Temple's bound by hand for the lowest S level of charges −1, −1, +3 with masses 3, 1, 20

Particles 1, 2 and 3 have charges −1, −1, +3 and masses 3, 1, 20, and move in continuous space. With ħ = 1,
H = p₁²/6 + p₂²/2 + p₃²/40 − 3/r₁ − 3/r₂ + 1/r₁₂,
where r₁ and r₂ are measured from particle 3 and p₃ = −p₁ − p₂.
The S sector has L = 0 and even parity. Its continuum starts at E∞ = −11.73913043…, the 1s energy of the pair (1, 3), whose reduced mass is about 2.609. Enclose its lowest level E₁ with a single exponential, relative to the binding energy B = E∞ − E₁.

Bounds are rounded outwards (lower ones down, upper ones up). Gaps and the final percentages come from the printed numbers.

Removing the recoil. Particle 3's kinetic energy and a share of particle 1's attraction form a hydrogenic problem, so p₃²/40 − 0.391/r₁ ≥ −20 × 0.391²/2. That leaves an atom with a fixed centre:
H ≥ H′ = p₁²/6 + p₂²/2 − 2.609/r₁ − 3/r₂ + 1/r₁₂ − 1.52881

The next level. Removing the positive term 1/r₁₂ lowers the first levels to −16.239… (1s1s), −12.864… (1s2s) and −12.239… (1s3s). On 1s1s and 1s2s, r₁₂ has the matrix D ≈ [0.5439, −0.1777; −0.1777, 2.012], and by Cauchy–Schwarz 1/r₁₂ is at least the operator that is D⁻¹ on them and 0 elsewhere (Bazley's projection). Adding D⁻¹ to their energies gives [−14.346, 0.167; 0.167, −12.352], with eigenvalues −14.360 and −12.338. 1s3s and the higher states stay put, so, rounding down, E₂ ≥ −12.34. With no level in between, (H − E₁)(H + 12.34) ≥ 0, which is Temple's E₁ ≥ ⟨H⟩ − σ²/(−12.34 − ⟨H⟩) for a state with ⟨H⟩ < −12.34 and variance σ².

An uncorrelated function. Take φ = exp(−7.83r₁ − 2.2r₂), with θᵢ the angle at particle i:
Hφ/φ ≈ −14.2919 + 0.0015/r₁ − 0.69/r₂ + 1/r₁₂ − 0.8613 cos θ₃.
Here ⟨1/r₁⟩ = 7.83, ⟨1/r₂⟩ = 2.2, ⟨1/r₁₂⟩ ≈ 2.0115 and ⟨cos θ₃⟩ = 0, so ⟨H⟩ ≈ −14.2919 + 0.0117 − 1.5180 + 2.0115 = −13.7867, which rounds up to −13.786. Also ⟨1/r₁₂²⟩ ≈ 7.3450, ⟨1/r₁²⟩ = 122.6178, ⟨1/(r₁r₁₂)⟩ ≈ 16.397, ⟨1/r₂²⟩ = 9.68, ⟨1/(r₂r₁₂)⟩ ≈ 6.7280, ⟨cos² θ₃⟩ = 1/3 and ⟨cos θ₃/r₁₂⟩ ≈ 0.29408. The covariances of 1/r₁, 1/r₂, 1/r₁₂ and cos θ₃ are
[61.309, 0, 0.64696, 0; 0, 4.8400, 2.3027, 0; 0.64696, 2.3027, 3.2989, 0.29408; 0, 0, 0.29408, 0.33333].
Weighted by the coefficients in Hφ/φ, the diagonal gives 0.0001 + 2.304 + 3.299 + 0.247 and the cross terms −3.682, so σ² ≈ 2.168. Subtracting 2.168/1.446 gives −15.286 ≤ E₁ ≤ −13.786.

A correlated function. Take φ = exp(−7.83r₁ − 2.6r₂ + 0.35r₁₂):
Hφ/φ ≈ −15.38154 + 0.0015/r₁ − 0.27/r₂ + 8/(15r₁₂) + 0.9135 cos θ₁ + 0.91 cos θ₂ − 1.0179 cos θ₃.
Here ⟨1/r₁⟩ ≈ 7.7241, ⟨1/r₂⟩ ≈ 2.2812, ⟨1/r₁₂⟩ ≈ 2.0182, ⟨cos θ₁⟩ ≈ 0.30245, ⟨cos θ₂⟩ ≈ 0.91085 and ⟨cos θ₃⟩ ≈ −0.040715, so ⟨H⟩ ≈ −15.38154 + 0.01159 − 0.61592 + 1.07637 + 0.27629 + 0.82887 + 0.04144 = −13.7629, which rounds up to −13.762. The covariances of 1/r₁, 1/r₂, 1/r₁₂, cos θ₁, cos θ₂ and cos θ₃ are
[60.2, −0.105, 0.781, −0.723, 0.300, 0.0973; −0.105, 5.37, 2.35, 0.300, −0.235, 0.0105; 0.781, 2.35, 3.20, −0.0559, −0.168, 0.300; −0.723, 0.300, −0.0559, 0.305, −0.0215, −0.278; 0.300, −0.235, −0.168, −0.0215, 0.0392, −0.0300; 0.0973, 0.0105, 0.300, −0.278, −0.0300, 0.331].
Weighted by the coefficients in Hφ/φ, the diagonal gives 0.0001 + 0.391 + 0.910 + 0.255 + 0.032 + 0.343 and the cross terms −0.710, so σ² ≈ 1.22. Subtracting 1.22/1.422 gives −14.620 ≤ E₁ ≤ −13.762.

For scale, a separate calculation with 126 Hylleraas terms gives −13.81517 ≤ E₁ ≤ −13.81496, whose upper end gives B ≈ 2.08. These are several choices of exp(−αr₁ − βr₂ + γr₁₂), some tuned on a coarse grid:
choice | α, β, γ | E₁ ≤ | σ² | E₁ ≥ | gap/B
hydrogenic | 7.8260…, 20/7, 0 | −13.521 | 4.39 | −17.24 | 1.8
tuned for ⟨H⟩ at γ = 0 | 7.83, 2, 0 | −13.787 | 2.24 | −15.336 | 0.74
tuned for Temple at γ = 0 | 7.83, 2.2, 0 | −13.786 | 2.168 | −15.286 | 0.72
tuned for ⟨H⟩ | 7.83, 2.2, 0.1 | −13.794 | 1.698 | −14.962 | 0.56
tuned for Temple | 7.83, 2.6, 0.35 | −13.762 | 1.22 | −14.620 | 0.41
exact cusps | 7.8260…, 20/7, 0.75 | −13.678 | 2.879 | −15.83 | 1.0

One more term, ψ = (1 + t f) exp(−7.83r₁ − 2.6r₂ + 0.35r₁₂), with t chosen for the lower bound:
f | t | E₁ ≤ | σ² | E₁ ≥ | gap/B
r₁₂² | −0.13 | −13.7273 | 0.9943 | −14.445 | 0.35
r₁r₂ cos θ₃ | 0.52 | −13.793 | 0.573 | −14.188 | 0.19
r₂² | 0.38 | −13.739 | 1.04 | −14.483 | 0.36
The table leaves out f = r₁₂, (r₁ − r₂)², r₁r₂, r₁, r₂ and (r₁₂ − r₂), each of which removes under 3% of the lower bound's error. For f = r₁r₂ cos θ₃, in Lehmann's form, E₁ ≥ −12.34 + ‖(H + 12.34)ψ‖²/⟨ψ|H + 12.34|ψ⟩ ≈ −12.34 − (3.2440 − 2.1706t + 2.0564t²)/(1.4229 + 0.10931t − 0.12421t²), which at t = 0.52 is at least −14.188.

Measured from −13.81496, that function's upper bound is 1.1% of B higher and its lower bound 18% lower, against 120% without repulsion. Bazley's small matrix itself gives E₁ ≥ −14.36, which is 26% lower.